Contact forces on a line: energy bounds for AAABC with masses 2 : 6 : 1

Particles on a continuous line, at zero total momentum, have H = Σpᵢ²/2mᵢ − Σgᵢⱼ δ(xᵢ − xⱼ), with ħ = 1, masses m_A = 2, m_B = 6 and m_C = 1, and couplings g_AA = 2, g_AB = 3, g_AC = 0 and g_BC = 3. Like particles are bosons. Bound the bottom E of the spectrum of AAABC, and test its stability.

Bounds given as decimals are rounded outwards (lower ones down, upper ones up), and decimal values of ε down. Percentages come from the printed numbers.

Pairs. If the kinetic energy is shared out as Σaᵢⱼpᵢⱼ², with pᵢⱼ conjugate to xᵢ − xⱼ, each attractive pair contributes at least −g²/4a. With μ the reduced mass, the naive a = 1/(8μ) drops the pairs' overall motion, and Hall and Post's a = (mᵢ + mⱼ)/(2μΣm) does not. Their optimized version also mixes spectators' momenta into each pᵢⱼ (particles are numbered alphabetically). Percentages are gaps to the best upper bound, relative to its size.
The attractive pairs AA, AB and BC get a = (1/8, 1/12, 7/48) and E ≥ 3 × (−8) + 3 × (−27) − 108/7 = −843/7 (167%), or a = (2/13, 8/39, 49/156) and E ≥ 3 × (−13/2) + 3 × (−351/32) − 351/49 ≥ −59.57 (32%). With p₁₂ = (p₁ − p₂)/2, p₁₄ = (p₁ − p₄)/2 − (5/21)(p₂ + p₃) − (25/84)p₅ and p₄₅ = (p₄ − p₅)/2 + (259/552)(p₁ + p₂ + p₃), the shares can be a = (0.17741, 0.21464, 0.55676), rounded down, and E ≥ −52.40 (16%).

Orderings. Cut space into the orderings of the particles, and split each contact's g into shares y and y′ for the two orderings that meet there. In one ordering, give the particles numbers u that step up by y from left to right. Completing the squares |∂ᵢΨ + 2mᵢuᵢΨ|², with Σmu shifted to 0, absorbs those shares and leaves the energy ε = −2[Σmu² − (Σmu)²/Σm], so E ≥ min ε. One choice is y = g/2. Another is Barta's, 2mᵢuᵢ = −∂ᵢ ln ψ for ψ = exp(−Σκᵢⱼ|xᵢ − xⱼ|) with κ = μg, and then ε is ψ's local energy. Mirror images are counted together.
Here κ = 2 (AA), 9/2 (AB), 0 (AC) and 18/7 (BC).
ordering | ε for y = g/2 | 2mu from ψ | its ε
AAABC | −773/13 | −17/2, −9/2, −1/2, 153/14, 18/7 | −2041/56
AAACB | −593/13 | −17/2, −9/2, −1/2, −18/7, 225/14 | −2689/56
AABAC | −593/13 | −17/2, −9/2, 27/14, 17/2, 18/7 | −2509/56
AABCA | −593/13 | −17/2, −9/2, 27/14, 18/7, 17/2 | −2509/56
AACAB | −305/13 | −17/2, −9/2, −18/7, −1/2, 225/14 | −2689/56
AACBA | −41 | −17/2, −9/2, −18/7, 99/14, 17/2 | −2725/56
ABAAC | −609/13 | −17/2, −99/14, 9/2, 17/2, 18/7 | −2725/56
ABACA | −369/13 | −17/2, −99/14, 9/2, 18/7, 17/2 | −2725/56
ACAAB | −449/13 | −17/2, −18/7, −9/2, −1/2, 225/14 | −2689/56
BAAAC | −713/13 | −225/14, 1/2, 9/2, 17/2, 18/7 | −2689/56
Halving is limited by AAABC, where u = (0, 1, 2, 7/2, 5) and E ≥ −2[217/2 − 32²/13] = −773/13 (32%). Barta's choice is limited by AACBA, and gives E ≥ −2725/56 (7.7%).

Best shares. Maximizing min ε, with y + y′ ≥ g at each contact, is a convex problem, whose solution is rounded here. The last column compares its multipliers with the orderings' probabilities in the best one-term trial state, each rounded so that they add up to 1.
ordering | y | ε | probability
AAABC | 1, 1, 1.288, 0.633 | −45.24 | 0.155 / 0.179
AAACB | 1, 1, −0.961, 2.367 | −45.24 | 0.033 / 0.031
AABAC | 1, 1.462, 1.712, −0.611 | −45.25 | 0.226 / 0.228
AABCA | 1, 1.337, 1.255, 0.611 | −45.22 | 0.075 / 0.075
AACAB | 1, −0.051, 0.961, 1.48 | −45.24 | 0.029 / 0.029
AACBA | 1, −0.128, 1.745, 1.52 | −45.27 | 0.056 / 0.055
ABAAC | 1.624, 1.538, 1, −0.758 | −45.25 | 0.209 / 0.198
ABACA | 1.548, 1.663, 0.128, 0.758 | −45.26 | 0.066 / 0.065
ACAAB | 0.838, 0.051, 1, 1.452 | −45.24 | 0.035 / 0.035
BAAAC | 1.376, 1, 1, −0.838 | −45.24 | 0.116 / 0.105
So E ≥ −45.27, and with six decimals in y, E ≥ −45.242 (0.18%, 0.1 s).

Upper bounds. The state exp(−Σ c × gap between neighbours) is continuous if each rate c depends only on the two groups that the gap separates, and an ordering then has weight Π1/c, as does its mirror image.
Barta's ψ has c = 17/2 (A|AABC), 225/14 (B|AAAC), 18/7 (C|AAAB), 13 (AA|ABC), 109/7 (AB|AAC), 155/14 (AC|AAB) and 27/2 (BC|AAA), and the weighted mean of its ε gives E ≤ −44.99. Rates (8.5, 16, 2.8, 13, 15, 11, 14) give −45.066, and a sum of six such terms gives −45.162 (8.2 s).

Result. The same method bounds the fragments, whose energies are the break-up thresholds. For the whole cluster, −45.242 ≤ E ≤ −45.162. The thresholds obey E(AAAB) ≥ −41.182, E(AABC) ≥ −23.823, E(AAB) + E(AC) ≥ −19.812 and E(ABC) + E(AA) ≥ −12.697, and the rest are no lower than the last, so AAABC is stable by at least 3.9.